Ising triangular-lattice fragment of five spins with a mode that stretches two bonds

With Pauli matrices X, Y, Z, and no cut-off on the quanta, whose energy is the unit,
H = h + a†a + gV(a + a†), g = 0.5,
h = 0.25(X₁ + X₂ + X₃ + X₄ + X₅) + 0.5(Z₁Z₂ + Z₁Z₃ + Z₂Z₃ + Z₂Z₄ + Z₂Z₅ + Z₃Z₄ + Z₄Z₅),
V = Z₁Z₃ + Z₂Z₅.
Enclose the lowest energy E.

Bounds are rounded outwards (lower ones down, upper ones up). Gaps come from the printed numbers.

h has the lowest level −2.1146. With |A|² = A†A, dropping |a + gV|² leaves h − 0.25V² ≥ −2.819, where
V² = 2 + 2Z₁Z₂Z₃Z₅.
The bound ignores the commutators
C = [h, V] = −0.5i(Y₁Z₃ + Z₁Y₃ + Y₂Z₅ + Z₂Y₅),
D = [V, C] = −X₁ − X₂ − X₃ − X₅,
C†C = 1 + 0.5(X₁X₃ + X₂X₅) + 0.5(Y₁Y₂Z₃Z₅ + Y₁Z₂Z₃Y₅ + Z₁Y₂Y₃Z₅ + Z₁Z₂Y₃Y₅).

Eigenstates have ⟨[H, Va]⟩ = ⟨(C − V)a − gV²⟩ = 0. Adding cg times this and its adjoint turns the square into |a + g(1 − c)V − gcC|², and leaves h − g²[(1 + c²)V² − c(1 − c)D + c²C†C]. Its lowest level, a lower bound on E for any c, is at least −2.799 at c = 0.05, −2.789 at 0.1, −2.788 at 0.15, −2.796 at 0.2 and −2.814 at 0.25 (near the best of eleven values tried, 10 ms in all). For c = 0.15 the operator is
h − 0.255625V² + 0.031875D − 0.005625C†C = −0.516875 + 0.218125(X₁ + X₂ + X₃ + X₅) + 0.25X₄ + 0.5(Z₁Z₂ + Z₁Z₃ + Z₂Z₃ + Z₂Z₄ + Z₂Z₅ + Z₃Z₄ + Z₄Z₅) − 0.0028125(X₁X₃ + X₂X₅) − 0.0028125(Y₁Y₂Z₃Z₅ + Y₁Z₂Z₃Y₅ + Z₁Y₂Y₃Z₅ + Z₁Z₂Y₃Y₅) − 0.51125Z₁Z₂Z₃Z₅.

The adiabatic bound works with the coordinate q = (a + a†)/2 instead. The zero-point energy of an oscillator of frequency κ gives a†a ≥ (1 − κ²)q² − (1 − κ)/2, and what is left can be minimized at each q. The lowest level of h + qV is concave in q, so it lies above its chords, and its slope is at most 2 in size. At q = −1.2, −1, …, 1.2 it is at least −3.078, −2.712, −2.374, −2.11, −1.987, −1.997, −2.115, −2.338, −2.636, −2.976, −3.337, −3.711, −4.091. With κ = 0.25 the worst piece is −1.811 − 1.9q + 0.9375q² − 0.375, at q ≈ 1.013, so E ≥ −3.149. A finer and wider grid gives −3.148 at κ = 0.25, and a coherent state at q = 0.95 gives E ≤ −2.713.

Ritz gives −2.467 with 1 quantum, −2.639 with 2, −2.7318 with 4 and −2.7394021 with 8. From below, E ≥ x if every 32×32 pivot Fₙ = h + n − x − (n + 1)g²VFₙ₊₁⁻¹V is positive, where a completed square shows Fₙ ≥ n/2 for large n. With that and Ritz at 18 quanta, E is in [−2.7394066, −2.7394065] (50 ms). Relative to the shift from h's level (≈ 0.625) the gaps are 13% (square), 7.8% (commutator) and 65% (adiabatic).

uncertified means | h | V² | D | C†C
lowest level at c = 0 | −1.98 | 3.37 | 1.99 | 1.56
at c = 0.15 | −1.94 | 3.50 | 1.75 | 1.60
Ritz state, with ⟨a†a⟩ ≈ 0.82 | −1.87 | 3.62 | 1.42 | 1.75

As g varies, with the lower bounds on the left:
g | square | commutator (c) | adiabatic (κ) | E | coherent state
0.125 | −2.148 | −2.144 (0.2) | −2.250 (0.85) | [−2.138, −2.137] | −2.127
0.25 | −2.257 | −2.241 (0.2) | −2.450 (0.65) | [−2.219, −2.218] | −2.183
0.375 | −2.471 | −2.443 (0.15) | −2.739 (0.4) | [−2.402, −2.401] | −2.358
0.5 | −2.819 | −2.788 (0.15) | −3.148 (0.25) | [−2.740, −2.739] | −2.713
0.75 | −3.956 | −3.933 (0.1) | −4.361 (0.1) | [−3.896, −3.895] | −3.888
1 | −5.651 | −5.633 (0.05) | −6.092 (0.05) | [−5.610, −5.609] | −5.606